Heat-bath dynamics of the Blume–Capel chain

Each site of an infinite chain has a spin +, 0 or −. A configuration's weight has a factor 2 for each bond ++ or −− and 1/2 for each bond +− or −+. At rate 1 each site is redrawn given all the others. Bound the generator's gap Δ in equilibrium.

All bounds are rounded outwards (lower ones down, upper ones up). The percentage width comes from the printed bounds, as does the percentage after “at least”, which is rounded down.

Minus the generator is H = Σhᵢ, with projectors hᵢ = 1 − (conditional average over site i). In each context, with a dot for that site, the odds of +:0:− are
16:4:1 in +·+
4:2:1 in +·0 0·+
1:1:1 in +·− 0·0 −·+
1:2:4 in 0·− −·0
1:4:16 in −·−

Path coupling gives Δ ≥ κ if a one-site difference between two copies always heals faster, by κ, than it spreads. The difference heals at rate 1, and spreads at the total variation by which it shifts a neighbour's law. When the site beyond is +, 0, −, that is:
difference | either side | worst total
+/0 | 4/21, 5/21, 5/21 | 10/21
+/− | 3/7, 3/7, 3/7 | 6/7
0/− | 5/21, 5/21, 4/21 | 10/21
So κ = 1 − 6/7 = 1/7.

H² is H plus anticommutators, and only nearby ones can be negative. They obey {hᵢ,hⱼ} ≥ −c(hᵢ + hⱼ), with c the largest canonical correlation below 1 between the two sites, given the rest. The leading cases, one for each nonzero value:
context | joint weights | c²
+··+ | [[16,4,1], [4,2,1], [1,1,1]] | 21609x² − 2548x + 4 = 0, x = (26 + 8√10)/441
+··0 | [[16,8,4], [4,4,4], [1,2,4]] | 21609x² − 3332x + 6 = 0, x = 0.152
+··− | [[16,16,16], [4,8,16], [1,4,16]] | 21609x² − 2989x + 4 = 0, x = (61 + 7√73)/882
0··0 | [[4,2,1], [2,2,2], [1,2,4]] | (441x − 1)(49x − 9) = 0, x = 9/49
So c ≤ 3/7: H² ≥ (1 − 2c)H gives Δ ≥ 1/7.

The transfer matrix on +, 0, − is [[4,2,1], [2,2,2], [1,2,4]]/2. From (2x − 3)(2x² − 7x + 1) = 0 its top eigenvalue is (7 + √41)/4, with eigenvector (1, 0.8508, 1). Unrounded, these give P(++) = 0.219, P(+0) = 0.0932, P(+−) = 0.0548, P(0+) = 0.0932, P(00) = 0.0793, P(0−) = 0.0932, P(−+) = 0.0548, P(−0) = 0.0932, P(−−) = 0.219, which add up to 1 before rounding.

Upper bounds. A test function Σₓe^(ikx)uₓ gives Δ ≤ f/S, its Dirichlet form over its variance, per site. Below, [w] is 1 where the string w occurs and 0 elsewhere. For u = spin at k = 0, f sums probability × rate × |change|² over one direction of each move that contributes: +(0→+)+ 0.03270 × 16/21 × 1; +(0→+)0 0.02782 × 4/7 × 1; +(0→+)− 0.03270 × 1/3 × 1; +(−→+)+ 0.008175 × 16/21 × 4; +(−→+)0 0.01391 × 4/7 × 4; +(−→+)− 0.03270 × 1/3 × 4; +(−→0)+ 0.008175 × 4/21 × 1; +(−→0)0 0.01391 × 2/7 × 1; +(−→0)− 0.03270 × 1/3 × 1; 0(0→+)+ 0.02782 × 4/7 × 1; 0(0→+)0 0.02367 × 1/3 × 1; 0(0→+)− 0.02782 × 1/7 × 1; 0(−→+)+ 0.01391 × 4/7 × 4; 0(−→+)0 0.02367 × 1/3 × 4; 0(−→+)− 0.05564 × 1/7 × 4; 0(−→0)+ 0.01391 × 2/7 × 1; 0(−→0)0 0.02367 × 1/3 × 1; 0(−→0)− 0.05564 × 2/7 × 1; −(0→+)+ 0.03270 × 1/3 × 1; −(0→+)0 0.02782 × 1/7 × 1; −(0→+)− 0.03270 × 1/21 × 1; −(−→+)+ 0.03270 × 1/3 × 4; −(−→+)0 0.05564 × 1/7 × 4; −(−→+)− 0.1308 × 1/21 × 4; −(−→0)+ 0.03270 × 1/3 × 1; −(−→0)0 0.05564 × 2/7 × 1; −(−→0)− 0.1308 × 4/21 × 1. S is the Fourier sum of the covariances at all distances, and both come from unrounded values. The best few distinct bounds from each length of string, with k the best multiple of π/2 or π/3 for each u:
u | mean | covariance at distance 0, 1, … | k | S | f | Δ ≤
spin | 0 | 0.734, 0.329, 0.147 | 0 | 1.924 | 0.4876 | 0.254
[+] | 0.367 | 0.232, 0.0843, 0.0369 | 0 | 0.5344 | 0.1698 | 0.318
[0] | 0.266 | 0.195, 0.00869, 0.000387 | 0 | 0.2133 | 0.1918 | 0.900
[+] − [0] | 0.101 | 0.623, 0.102, 0.0377 | 0 | 0.961 | 0.553 | 0.576
[++] | 0.219 | 0.171, 0.0828, 0.0300 | 0 | 0.4443 | 0.2159 | 0.486
[00] | 0.0793 | 0.0730, 0.0174, 0.000774 | 0 | 0.1094 | 0.1426 | 1.31
[+++] | 0.131 | 0.114, 0.0610, 0.0295 | 0 | 0.3329 | 0.2193 | 0.659
[++0] | 0.0556 | 0.0525, −0.00310, −0.00310 | 0 | 0.0399 | 0.0575 | 1.45
Optimizing u on 2, 3, 4, 5 sites (6, 18, 54, 162 parameters, 0.1 s) gives Δ ≤ 0.2533, 0.2527, 0.2527, 0.2527 at k = 0.

Lower bounds. Let εₘ be the least nonzero level of m consecutive terms with the worst fixed boundary. Terms more than 1 apart commute, so their products are ≥ 0, and ‖h‖ ≤ 1. Squaring the block and adding its translates, as Knabe did, then gives Δ ≥ (mεₘ − 1)/(m − 1). Gosset and Mozgunov's weights j(m + 1 − j) on the terms give (35/32)(ε₅ − 1/7) at m = 5. A semidefinite program also finds a γ for which H² − γH splits into positive m-term pieces and positive distant products, so Δ ≥ γ.
m | largest matrix | εₘ ≥ | that boundary | Knabe | Gosset–Mozgunov | unknowns in the program | γ | seconds
2 | 9 | 4/7 | 0…0 | 1/7 | 1/7 | 27 | 0.230 | 0.04
3 | 27 | 0.4318 | 0…0 | 0.1477 | 0.183 | 324 | 0.2474 | 0.1
4 | 81 | 0.3692 | 0…0 | 0.158 | 0.201 | – | not run | 0.02
5 | 243 | 0.3352 | 0…0 | 0.169 | 0.210 | – | not run | 0.2

So 0.2474 ≤ Δ ≤ 0.2527, a width of 2.1% of the upper bound. The level ε₅ exceeds Δ by at least 32%.